Delsarte–Yudin bounds for 32 particles on the sphere S⁵ with the double-Gaussian potential exp(−r²) − 0.5 exp(−3r²)

N = 32 classical particles lie on the unit sphere in ℝ⁶, and r is the chord between two. The energy E sums exp(−r²) − 0.5 exp(−3r²) over all 496 pairs, and E₀ is its minimum. Particles may coincide.

Bounds are rounded outwards (lower ones down, upper ones up). Gaps and the slack on the trial come from the printed bounds, and shares of the slack are rounded so that they add up.

Write exp(−r²) − 0.5 exp(−3r²) as f(t), with t = x·y = 1 − r²/2. The zonal polynomials of S⁵ are P₁ = t, P₂ = (6t² − 1)/5, P₃ = (8t³ − 3t)/5, P₄ = (80t⁴ − 48t² + 3)/35, P₅ = (24t⁵ − 20t³ + 3t)/7, … By the addition theorem, each structure factor S_k = 1 + (1/16) Σ_pairs P_k(t) is a sum of squares. For h = Σ c_k P_k,
E = 512 c₀ − 16 h(1) + Σ_pairs (f − h) + 16 Σ_(k≥1) c_k S_k,
so E₀ ≥ 512 c₀ − 16 h(1) if h ≤ f and c₁, c₂, … ≥ 0. Numerically f = 0.174 + 0.296 P₁ + 0.183 P₂ + 0.0232 P₃ − 0.0516 P₄ − 0.0559 P₅ − 0.0366 P₆ + … The negative P₄ term rules out h = f.

Linear programs find h, and interval arithmetic proves h ≤ f. The dual optimum (uncertified) gives a particle w partners at each contact point t, and its first negative S_k shows the least degree worth trying next.
degree | t (w) with w ≥ 0.01 | f(t) | lower bound | next S_k ≤ −0.002 (k ≤ 14) | seconds
1 | −0.032 (31) | 0.126 | 62.42 | S₂ = −5.2 | 0.04
2 | −1 (1), −0.112 (27), 1 (3) | 0.018, 0.108, 0.5 | 70.833 | – | 0.04

The best of 300 descents puts the particles on 12 sites, to within r = 0.02: 8 sites holding 3 and 4 sites holding 2. Pairs of sites lie at t = −0.995 (×4), −0.990 (×2), −0.054 (×6), −0.032 (×16), −0.0003 (×12), 0.005 (×4), 0.038 (×16), 0.062 (×6). Its S_k start 0.0026, 0.046, 0.29, 7.5, 0.23, 3.9. Its verified energy gives 70.833 ≤ E₀ ≤ 71.446. Random positions average 86.10, so the correlation energy (the amount that the upper bound saves) is 14.65. Relative to the correlation energy, the gap is 62% at degree 1 and 4.2% at 2.

A short certificate is exactly
h = 0.1539 + 0.241 P₁ + 0.105 P₂,
with h ≤ f proved on 8 subintervals. It has h(1) = 0.4999 against f(1) = 0.5, so E₀ ≥ 70.798. Its slack on the trial is 0.648. From unrounded values, the S_k supply 13.5% of that, including S₂ (11.9%). The table shares out the rest, assigning the trial's pairs to the nearest local minimum of f − h.
t | P₁, P₂ | f | h | pairs | share of slack
−1 | −1, 1 | 0.0183 | 0.0179 | 42 | 4.9%
−0.111 | −0.111, −0.185 | 0.1078 | 0.1077 | 426 | 81.2%
1 | 1, 1 | 0.5000 | 0.4999 | 28 | 0.4%

The same h gives E₀ ≥ 0.07695N² − 0.24995N for every N.
N | lower | trial's sites × occupancy | upper
30 | 61.756 | 6×3 + 6×2 | 62.289
31 | 66.200 | 7×3 + 5×2 | 66.799
32 | 70.798 | 8×3 + 4×2 | 71.446
33 | 75.550 | 9×3 + 3×2 | 76.230
34 | 80.455 | 10×3 + 2×2 | 81.151

Must particles come close? If all pairs have r ≥ r₀, h ≤ f is only needed there, and degree 14 gives E ≥ 70.921 for r₀ = 0.05, E ≥ 71.174 for r₀ = 0.1 and E ≥ 72.012 for r₀ = 0.2. The last exceeds the upper bound, so every ground state has a pair with r < 0.2.